Spin conditions in density-matrix bounds: HPNPH, (5e, 4o)

The model geometry is C2, with these bond lengths in Å: each P–N 1.61; P1–H1, P2–H2 1.44. Angles: P2–N–P1 144°, H1–P1–N 98°. Dihedral: P2–N–P1–H1 −156°. H is the Coulomb Hamiltonian of 5 electrons in the 4 natural orbitals of a ²A CASSCF/def2-SVP solution, with 17 inner orbitals (9 a, 8 b) kept full. This finite model is defined by its integrals in double precision, and its lower bounds say nothing about the continuum.

Orbitals (C2 labels; main atomic weights):
1 (a): nonbonding; N 2p 71%, P 3p 19%
2 (b): π(P–N); N 2p 57%, P 3p 41%
3 (a): nonbonding; P 3p 85%, N 2p 12%
4 (b): π*(P–N); P 3p 60%, N 2p 40%

The determinant Φ with occupations |2210⟩ and unpaired spins up lies at −736.7486 hartree. E is H's lowest doublet eigenvalue, in millihartree (mEh) from there, and −E will be called the correlation energy. How much does each way of imposing the spin tighten the lower bound, and can the bounds order the doublet and the quartet of this H?

Energy bounds are rounded outwards (lower ones down, upper ones up). The gaps and percentages that follow come from the printed numbers, and are rounded up where marked ≤.

⟨H⟩ is linear in the one- and two-electron density matrices (the moments), so its minimum under conditions that every state obeys is a lower bound, here certified in interval arithmetic. The minimizing moments are called the optimum. With annihilators a, occupations n = a†a and their total N, ⟨B†B⟩ ≥ 0 for any linear combination B of monomials aa (D), a†a† (Q) or a†a (G). For aaa (T1) or a†aa (T2), the three-electron terms cancel in ⟨B†B + BB†⟩ ≥ 0. T2′ is ⟨B†B + CC†⟩ ≥ 0, where C is of type a†aa and B adds single annihilators to it.

Full CI (10 ²A functions) gives a state Ψ with the leading weights |2210⟩ 0.895, |2111⟩ 0.046, |2012⟩ 0.030, |1121⟩ 0.016, |1202⟩ 0.0090, |0212⟩ 0.0029 and occupations 1.967, 1.877, 1.009, 0.147. Ψ proves E ≤ −45.544 and is numerically exact, so a lower bound's gap to that is its own slack. The lowest quartet (⁴B, led by |1211⟩ 0.959, |1112⟩ 0.041) is at most 72.727.

With only ⟨X(N − 5)⟩ = 0, for X = 1 or a†a, every spin is admitted. ⟨X(S_z − 1/2)⟩ = 0 admits every S ≥ 1/2. ⟨S²⟩ = 3/4 can also be put on spin-averaged moments. One can also fix ⟨S²⟩ together with any S_z of the doublet. In the top component, S_z = 1/2, which is Ψ's and has 3 ↑ and 2 ↓ electrons, ⟨S₋S₊⟩ = 3/4 − 1/2×3/2 = 0, so ⟨XS₊⟩ = 0 as well.

Lower bounds on E, with gaps over the correlation energy:
imposed | moments | DQG | DQG+T1 | DQG+T1+T2′ | seconds | ⟨S²⟩ at DQG
no spin | 50 | −51.05 (12%) | −46.742 (2.6%) | −45.554 (0.022%) | 0.04/0.05/0.1 | 0.66
S², averaged | 50 | −50.23 (10%) | −46.510 (2.1%) | −45.554 (0.022%) | 0.04/0.05/0.1 | 0.75
S_z = 1/2 alone | 110 | −45.630 (0.19%) | −45.545 (≤ 0.0022%) | −45.545 (≤ 0.0022%) | 0.06/0.08/0.2 | 0.75
S², S_z = 1/2, S₊ | 110 | −45.629 (0.19%) | −45.545 (≤ 0.0022%) | −45.545 (≤ 0.0022%) | 0.07/0.09/0.2 | 0.75

The top component closes 98% of the averaged DQG gap.

Even in the top component, the DQG optimum violates T1, for example on orbitals 1 [nonbonding], 2 [π(P–N)], 3 [nonbonding] and 4 [π*(P–N)]. Take B₁ = a₄↓a₂↑a₁↓ and B₂ = a₄↓a₃↓a₂↑ (braces are anticommutators).
rounded mean of | Ψ | DQG
{B₁†, B₁} = n₁↓n₂↑n₄↓ + (1−n₁↓)(1−n₂↑)(1−n₄↓) = 1 − n₁↓ − n₂↑ − n₄↓ + n₁↓n₂↑ + n₁↓n₄↓ + n₂↑n₄↓ | 0.01696 | 0.01740
{B₂†, B₂} = n₂↑n₃↓n₄↓ + (1−n₂↑)(1−n₃↓)(1−n₄↓) | 0.01033 | 0.01016
{B₁†, B₂} = −[n₂↑n₄↓ − (1−n₂↑)(1−n₄↓)]a†₁↓a₃↓ = (1 − n₂↑ − n₄↓)a†₁↓a₃↓ | −0.01279 | −0.01367
In the last column the cross term's size exceeds the Cauchy–Schwarz limit √(0.01740×0.01016) = 0.01330. For B = 2B₁ + 3B₂, ⟨B†B + BB†⟩ = 4×0.01740 + 9×0.01016 − 12×0.01367 = −0.00300, against 0.00733 in Ψ. Alone, this 2×2 block gives E ≥ −45.623, closing 7.1% of the gap.

With averaged moments, the DQG optimum violates T1, for example on orbitals 1 [nonbonding], 2 [π(P–N)], 3 [nonbonding] and 4 [π*(P–N)]. Take B₁ = a₃↑a₂↑a₁↓ and B₂ = a₄↑a₃↓a₃↑.
rounded mean of | averaged Ψ | DQG
{B₁†, B₁} = n₁↓n₂↑n₃↑ + (1−n₁↓)(1−n₂↑)(1−n₃↑) = 1 − n₁↓ − n₂↑ − n₃↑ + n₁↓n₂↑ + n₁↓n₃↑ + n₂↑n₃↑ | 0.458 | 0.464
{B₂†, B₂} = n₃↑n₃↓n₄↑ + (1−n₃↑)(1−n₃↓)(1−n₄↑) | 0.009 | 0.002
{B₁†, B₂} = [n₃↑ + (1−n₃↑)]a†₁↓a†₂↑a₄↑a₃↓ = a†₁↓a†₂↑a₄↑a₃↓ | −0.050 | −0.056
In the last column the cross term's size exceeds the Cauchy–Schwarz limit √(0.464×0.002) = 0.030. For B = B₁ + 6B₂, ⟨B†B + BB†⟩ = 0.464 + 36×0.002 − 12×0.056 = −0.136, against 0.182 in the averaged Ψ.

With averaged moments, the DQG optimum violates T2, for example on orbitals 2 [π(P–N)], 3 [nonbonding] and 4 [π*(P–N)]. Take B₁ = a†₃↓a₄↑a₃↑ and B₂ = a†₄↓a₄↑a₂↑.
rounded mean of | averaged Ψ | DQG
{B₁†, B₁} = n₃↑(1−n₃↓)n₄↑ + (1−n₃↑)n₃↓(1−n₄↑) = n₃↓ − n₃↑n₃↓ + n₃↑n₄↑ − n₃↓n₄↑ | 0.472 | 0.486
{B₂†, B₂} = n₂↑n₄↑(1−n₄↓) + (1−n₂↑)(1−n₄↑)n₄↓ | 0.034 | 0.006
{B₁†, B₂} = −[n₄↑ + (1−n₄↑)]a†₃↑a†₄↓a₃↓a₂↑ = −a†₃↑a†₄↓a₃↓a₂↑ | 0.097 | 0.091
In the last column the cross term's size exceeds the Cauchy–Schwarz limit √(0.486×0.006) = 0.054. For B = B₁ − 4B₂, ⟨B†B + BB†⟩ = 0.486 + 16×0.006 − 8×0.091 = −0.146, against 0.240 in the averaged Ψ.

The quartet is bounded with averaged moments and ⟨S²⟩ = 15/4. With the top component's bounds and the two trial energies, that encloses its height above the doublet.
conditions | quartet ≥ | at least | at most
DQG | 72.726 | 72.726 − (−45.544) = 118.270 | 72.727 − (−45.629) = 118.356
DQG+T1 | 72.726 | 72.726 − (−45.544) = 118.270 | 72.727 − (−45.545) = 118.272
DQG+T1+T2′ | 72.726 | 72.726 − (−45.544) = 118.270 | 72.727 − (−45.545) = 118.272
DQG proves that the doublet is the lower of the two in these orbitals, and the last rung pins the splitting to a width of 0.002, or 0.0017% of the trial energies' difference.